An off-centre donor in a flat parabolic dot and a perpendicular magnetic field

The confinement has ω_x = 2 and ω_y = 2, and B = 2 lies along z. In effective atomic units and without spin, H = ½(p + A)² + 2(x − 1)² + 2y² − 1/r, with A = (−y, x). Enclose E, the lowest level, in the 2D continuum.

Bounds, including intermediate ones, are rounded outwards (lower ones down, upper ones up). Gaps and percentages come from the printed numbers.

Expanded, H = H₀ − 1/r with H₀ = ½p² + 2.5r² − 4x + L_z + 2. Its normal modes have Ω⁴ − 12Ω² + 16 = 0, or Ω = 1.236 and 3.236. So its spectrum starts at E₀ ≈ 2.236.

By the diamagnetic inequality, 0.425(p + A)² − 1/r ≥ −2/0.85. The rest of H is at least 0.788, so E ≥ −1.565. Giving 0.27p² to the attraction puts its level n = 1/2 at −2/0.54. Then H₀ − 0.27p² has Ω⁴ − 6.6Ω² + 1.69 = 0, or Ω = 0.51658 and 2.5166; and a classical minimum of −54/65, so it's at least 0.685. Together, E ≥ −3.019. From above, the trial function e^(−λr) with n, m = 1/2, 0 has ⟨H⟩ = 0.5λ² − 2λ + 2 + 3.75/λ², and λ = 2.5 gives E ≤ 0.725.

To prove E ≥ ε, show that H − ε has no negative eigenvalue. For a share t of the kinetic energy, write H − ε = [t(p² + λ²)/2 − 1/r] + W. The bracket is diagonal in the Sturmians, which are Coulomb functions with the common exponent λ and ⟨1/r⟩ = 1. Its entries are tλn − 1, with n = radial nodes + |m| + ½, so only the first few are negative. If W ≥ 0, then W ≥ WP(PWP)⁻¹PW for any projector P (Aronszajn), and with P on a few Sturmians that leaves a finite matrix. For one function φ, with w = ⟨s, Wφ⟩ on each Sturmian s, the determinant changes sign, so that one negative eigenvalue is lifted, if ⟨φ, Wφ⟩ + Σw²/(tλn − 1) < 0. Sturmians left out of a table have w = 0.

Take t = 0.36, λ = 3 and ε = −0.25. Then H₀ − 0.18p² has Ω⁴ − 8.4Ω² + 4.84 = 0, or Ω = 0.788854 and 2.78885; and a classical minimum of −18/55, so it's at least 1.4615. That is at least ε + tλ²/2 = 1.37, so W ≥ 0. For the single Sturmian φ with n, m = 1/2, 0, which L_z annihilates,
  Wφ = [0.96/r − 2.25 + 2.5r² − 4x]φ.
The table has each operator's element between s and φ at λ = 1. By scaling, w is their sum with the weights −2.25/3 = −0.75, 2.5/3³ ≈ 0.092593 and −4/3² ≈ −0.44444, plus 0.96 for s = φ.
s (n, m) | overlap | r² | x | w | tλn − 1 | w²/(tλn − 1)
1/2, 0 | 1/2 | 3/4 | 0 | 0.6544 | −0.46 | −0.9310
3/2, 0 | −1/2 | −9/4 | 0 | 0.1667 | 0.62 | 0.04482
3/2, 1 | 0 | 0 | 3√2/8 | −0.2357 | 0.62 | 0.08960
3/2, −1 | 0 | 0 | 3√2/8 | −0.2357 | 0.62 | 0.08960
5/2, 0 | 0 | 9/4 | 0 | 0.2083 | 1.7 | 0.02552
5/2, 1 | 0 | 0 | −√6/8 | 0.1361 | 1.7 | 0.01090
5/2, −1 | 0 | 0 | −√6/8 | 0.1361 | 1.7 | 0.01090
7/2, 0 | 0 | −3/4 | 0 | −0.06944 | 2.78 | 0.0017
The last column and ⟨φ, Wφ⟩ = 0.6544 add up to −0.0036 < 0. That lifts the bracket's only negative entry, so E ≥ −0.25.

A mixture φ = Σ c·s does better, at t = 0.33, λ = 3 and ε = −0.01. Then H₀ − 0.165p² has Ω⁴ − 8.7Ω² + 5.5225 = 0, or Ω = 0.83030 and 2.8303; and a classical minimum of −66/235, so it's at least 1.5494. That covers ε + tλ²/2 = 1.475. With ⟨X⟩ for ⟨s, Xφ⟩ at λ = 3,
  w = ⟨s, Wφ⟩ = 2.01·n·c − 2.49⟨1⟩ + 2.5⟨r²⟩ − 4⟨x⟩ + ⟨L_z⟩.
s (n, m) | c | ⟨1⟩ | ⟨r²⟩ | ⟨x⟩ | ⟨L_z⟩ | w | tλn − 1 | w²/(tλn − 1)
1/2, 0 | 10 | 1.833 | 0.3611 | 0.1179 | 0 | 5.917 | −0.505 | −69.33
3/2, 0 | −1 | −2.16667 | −1.19444 | −0.353553 | 0 | 0.8081 | 0.485 | 1.346
3/2, 1 | 1 | 0.500000 | 0.277778 | 0.766032 | 0.500000 | −0.09968 | 0.485 | 0.020
3/2, −1 | 1 | 0.5000 | 0.2778 | 0.7660 | −0.5000 | −1.100 | 0.485 | 2.495
5/2, 0 | 0 | 0.3333 | 1.417 | 0.3536 | 0 | 1.298 | 1.475 | 1.142
5/2, 1 | 0 | −0.2887 | −0.4811 | −0.5784 | −0.2887 | 1.541 | 1.475 | 1.610
5/2, −1 | 0 | −0.2887 | −0.4811 | −0.5784 | 0.2887 | 2.118 | 1.475 | 3.041
5/2, 2 | 0 | 0 | 0 | 0.24056 | 0 | −0.9622 | 1.475 | 0.6277
5/2, −2 | 0 | 0 | 0 | 0.24056 | 0 | −0.9622 | 1.475 | 0.6277
7/2, 0 | 0 | 0 | −0.6944 | −0.1179 | 0 | −1.264 | 2.465 | 0.6482
7/2, 1 | 0 | 0 | 0.3402 | 0.09623 | 0 | 0.4656 | 2.465 | 0.088
7/2, −1 | 0 | 0 | 0.3402 | 0.09623 | 0 | 0.4656 | 2.465 | 0.088
7/2, 2 | 0 | 0 | 0 | −0.1076 | 0 | 0.4304 | 2.465 | 0.075
7/2, −2 | 0 | 0 | 0 | −0.1076 | 0 | 0.4304 | 2.465 | 0.075
9/2, 0 | 0 | 0 | 0.1111 | 0 | 0 | 0.2778 | 3.455 | 0.022
9/2, 1 | 0 | 0 | −0.08784 | 0 | 0 | −0.2196 | 3.455 | 0.014
9/2, −1 | 0 | 0 | −0.08784 | 0 | 0 | −0.2196 | 3.455 | 0.014
Here Σ cw = 57.16 and the last column sums to −57.40. Their total is negative, so E ≥ −0.01.

Now P takes all Sturmians with n ≤ N. The upper bound is Rayleigh–Ritz's in the same shells, with its own λ, and both are checked in interval arithmetic.
N | functions | λ | t | lower | upper | gap/binding | seconds, given λ
1/2 | 1 | 3 | 0.36 | −0.25 | 0.73 | 0.48 | 0.01
3/2 | 4 | 2.6 | 0.39 | 0.03 | 0.30 | 0.13 | 0.01
5/2 | 9 | 4 | 0.21 | 0.140 | 0.211 | 0.034 | 0.01
9/2 | 25 | 5 | 0.144 | 0.1721 | 0.1790 | 0.0033 | 0.02
13/2 | 49 | 5 | 0.1444 | 0.17507 | 0.17560 | 2.6e-4 | 0.04
19/2 | 100 | 5 | 0.1443 | 0.175327 | 0.1753411 | 6.8e-6 | 0.1
27/2 | 196 | 6 | 0.1044 | 0.17533746 | 0.17533758 | 5.8e-8 | 0.3
With E₀ ≈ 2.236067977, the binding energy obeys 2.06073039 ≤ E₀ − E ≤ 2.06073052, and relative gaps use its lower end. The earlier lower bounds fall short of the best upper one by 84% (diamagnetic inequality), 155% (shared kinetic energy), 21% (one-function projection) and 9.0% (mixture). For a host like ZnSe (mass 0.16, permittivity 9) the energy unit is 53.8 meV, so this level lies about 111 meV below E₀ at 149 T.

Perturbation theory from −2 adds 2.9375 at first order, and −0.9705 (|m| = 0) and −1.3125 (|m| = 1) at second order. Its total, −1.35, is below the best lower bound by 74% of the binding energy.

Keeping only the lowest angular momenta, at N = 13/2 and the same λ, with t searched afresh:
max abs(m) | its weight in ψ at N = 27/2 (uncertified) | lower | upper
0 | 0.8482 | −0.21 | 0.65
1 | 0.1309 | 0.141 | 0.244
2 | 0.0177 | 0.1717 | 0.188
3 | 0.0027 | 0.17487 | 0.1778
4 | 4.0e-4 | 0.17502 | 0.17592

The best Ritz function's moments (uncertified), with the first trial's in brackets, are ⟨1/r⟩ ≈ 3.81 (5.00), ⟨x²⟩ ≈ 0.273 (0.120), ⟨y²⟩ ≈ 0.125 (0.120), ⟨x⟩ ≈ 0.301 (0) and ⟨L_z⟩ ≈ −0.106 (0).

Varying B:
B | E₀ | binding at least | at most
0.7 | 2.030 | 1.9895 | 1.9896
1.4 | 2.119 | 2.0200 | 2.0202
2 | 2.236 | 2.0607 | 2.0608
2.8 | 2.441 | 2.1324 | 2.1326

The lowest level of H + gx is concave in g, and its slope is the mean ⟨x⟩. So the chords between lower bounds at ±g and E ≤ 0.17533758 enclose that mean.
g | lower at g | lower at −g | mean ≥ | ≤
1 | 0.40831733 | −0.24352661 | 0.23 | 0.42
0.1 | 0.20457907 | 0.14439127 | 0.292 | 0.310
0.01 | 0.17833604 | 0.17232184 | 0.2998 | 0.3016